The zero-point energy of springs on a graph of six sites and seven bonds

Each site has a position x and a momentum p = −i∂/∂x. Enclose the lowest eigenvalue E₀ of
  (a) 2H = Σ pᵢ² + 2x₁² + 2x₂² + x₃² + x₄² + 3x₅² + 3x₆² + 4(x₁ − x₂)² + (x₁ − x₃)² + (x₂ − x₄)² + 2(x₃ − x₅)² + 2(x₃ − x₆)² + 2(x₄ − x₅)² + 2(x₄ − x₆)²
  (b) 2H = Σ pᵢ² + x₁² + x₂² + x₃² + x₄² + x₅² + x₆² + 4(x₁ − x₂)² + 4(x₁ − x₃)² + 4(x₂ − x₄)² + 4(x₃ − x₅)² + 4(x₃ − x₆)² + 4(x₄ − x₅)² + 4(x₄ − x₆)²

Bounds are rounded outwards (lower ones down, upper ones up), and the rounded matrix W has its diagonal lowered where the proof needs it. Percentages come from the rounded numbers as printed.

(a) The potential is xᵀKx/2, with K = [[7, −4, −1, 0, 0, 0], [−4, 7, 0, −1, 0, 0], [−1, 0, 6, 0, −2, −2], [0, −1, 0, 6, −2, −2], [0, 0, −2, −2, 7, 0], [0, 0, −2, −2, 0, 7]]. Dropping the springs gives E₀ ≥ 1 + √2 + √3 ≥ 4.1462, and a product of Gaussians gives E₀ ≤ ½Σ√Kᵢᵢ = √6 + 2√7 ≤ 7.7410. The exact answer is ½ tr √K, so let W be a rounded, symmetric √K. With A = ∇ + Wx and R = K − W², 2H = A†·A + ΣWᵢᵢ + xᵀRx. If R is diagonally dominant then R ⪰ 0, and ½ tr W is a lower bound. The energy of the state exp(−xᵀWx/2) exceeds that by ¼ tr(RW⁻¹), which is at most (tr R)/(4w) if W ⪰ w > 0.

Keeping only the diagonal and the bonds, take W = [[2.3, −0.8, −0.2, 0, 0, 0], [−0.8, 2.3, 0, −0.2, 0, 0], [−0.2, 0, 2.1, 0, −0.4, −0.4], [0, −0.2, 0, 2.1, −0.4, −0.4], [0, 0, −0.4, −0.4, 2.4, 0], [0, 0, −0.4, −0.4, 0, 2.4]].
Then R = [[1.03, −0.32, −0.12, −0.16, −0.08, −0.08], [−0.32, 1.03, −0.16, −0.12, −0.08, −0.08], [−0.12, −0.16, 1.23, −0.32, −0.2, −0.2], [−0.16, −0.12, −0.32, 1.23, −0.2, −0.2], [−0.08, −0.08, −0.2, −0.2, 0.92, −0.32], [−0.08, −0.08, −0.2, −0.2, −0.32, 0.92]], whose diagonal dominates by 0.27, 0.27, 0.23, 0.23, 0.04, 0.04. So E₀ ≥ 6.8. Gershgorin's discs give w = 1.1, and E₀ ≤ 6.8 + 6.36/(4·1.1) = 907/110 ≤ 8.2455, which does not improve on the earlier upper bound.

Take W = [[2.48, −0.8, −0.22, −0.04, −0.02, −0.02], [−0.8, 2.48, −0.04, −0.22, −0.02, −0.02], [−0.22, −0.04, 2.34, −0.08, −0.42, −0.42], [−0.04, −0.22, −0.08, 2.34, −0.42, −0.42], [−0.02, −0.02, −0.42, −0.42, 2.54, −0.06], [−0.02, −0.02, −0.42, −0.42, −0.06, 2.54]].
Then R = [[0.1588, −0.0504, 0.0084, −0.0176, −0.026, −0.026], [−0.0504, 0.1588, −0.0176, 0.0084, −0.026, −0.026], [0.0084, −0.0176, 0.1152, 0.004, −0.0144, −0.0144], [−0.0176, 0.0084, 0.004, 0.1152, −0.0144, −0.0144], [−0.026, −0.026, −0.0144, −0.0144, 0.1912, −0.0488], [−0.026, −0.026, −0.0144, −0.0144, −0.0488, 0.1912]], whose diagonal dominates by 0.0304, 0.0304, 0.0564, 0.0564, 0.0616, 0.0616. So E₀ ≥ 7.36. Gershgorin's discs give w = 1.16, and E₀ ≤ 7.36 + 0.9304/(4·1.16) ≤ 7.5606.

Hence 7.36 ≤ E₀ ≤ 7.5606, a gap of 5.9% of the upper bound on what the springs add (7.5606 − 4.1462 = 3.4144). Numerically (uncertified) E₀ ≈ 7.4547, so the upper bound has 53% of the slack.

(b) Now K = [[9, −4, −4, 0, 0, 0], [−4, 9, 0, −4, 0, 0], [−4, 0, 13, 0, −4, −4], [0, −4, 0, 13, −4, −4], [0, 0, −4, −4, 9, 0], [0, 0, −4, −4, 0, 9]]. Without springs, E₀ ≥ 3, and a product of Gaussians gives E₀ ≤ ½Σ√Kᵢᵢ = 6 + √13 ≤ 9.6056.

Keeping only the diagonal and the bonds, take W = [[2.4, −0.7, −0.7, 0, 0, 0], [−0.7, 2.4, 0, −0.7, 0, 0], [−0.7, 0, 3.1, 0, −0.7, −0.7], [0, −0.7, 0, 3.1, −0.7, −0.7], [0, 0, −0.7, −0.7, 2.4, 0], [0, 0, −0.7, −0.7, 0, 2.4]].
Then R = [[2.26, −0.64, −0.15, −0.49, −0.49, −0.49], [−0.64, 2.26, −0.49, −0.15, −0.49, −0.49], [−0.15, −0.49, 1.92, −0.98, −0.15, −0.15], [−0.49, −0.15, −0.98, 1.92, −0.15, −0.15], [−0.49, −0.49, −0.15, −0.15, 2.26, −0.98], [−0.49, −0.49, −0.15, −0.15, −0.98, 2.26]], whose diagonal dominates by 0, 0, 0, 0, 0, 0. So E₀ ≥ 7.9. Gershgorin's discs give w = 1, and E₀ ≤ 7.9 + 12.88/(4·1) = 11.12, which does not improve on the earlier upper bound.

Take W = [[2.65, −0.75, −0.7, −0.15, −0.1, −0.1], [−0.75, 2.65, −0.15, −0.7, −0.1, −0.1], [−0.7, −0.15, 3.25, −0.15, −0.7, −0.7], [−0.15, −0.7, −0.15, 3.25, −0.7, −0.7], [−0.1, −0.1, −0.7, −0.7, 2.65, −0.2], [−0.1, −0.1, −0.7, −0.7, −0.2, 2.65]].
Then R = [[0.8825, −0.255, −0.145, 0.115, −0.16, −0.16], [−0.255, 0.8825, 0.115, −0.145, −0.16, −0.16], [−0.145, 0.115, 0.9225, −0.215, −0.2, −0.2], [0.115, −0.145, −0.215, 0.9225, −0.2, −0.2], [−0.16, −0.16, −0.2, −0.2, 0.9375, 0.06], [−0.16, −0.16, −0.2, −0.2, 0.06, 0.9375]], whose diagonal dominates by 0.0475, 0.0475, 0.0475, 0.0475, 0.1575, 0.1575. So E₀ ≥ 8.55. Gershgorin's discs give w = 0.85, and E₀ ≤ 8.55 + 5.485/(4·0.85) = 6911/680 ≤ 10.1633, which does not improve on the earlier upper bound.

Hence 8.55 ≤ E₀ ≤ 9.6056, a gap of 16% of the upper bound on what the springs add (9.6056 − 3 = 6.6056). Numerically E₀ ≈ 9.0257, so the upper bound has 55% of the slack.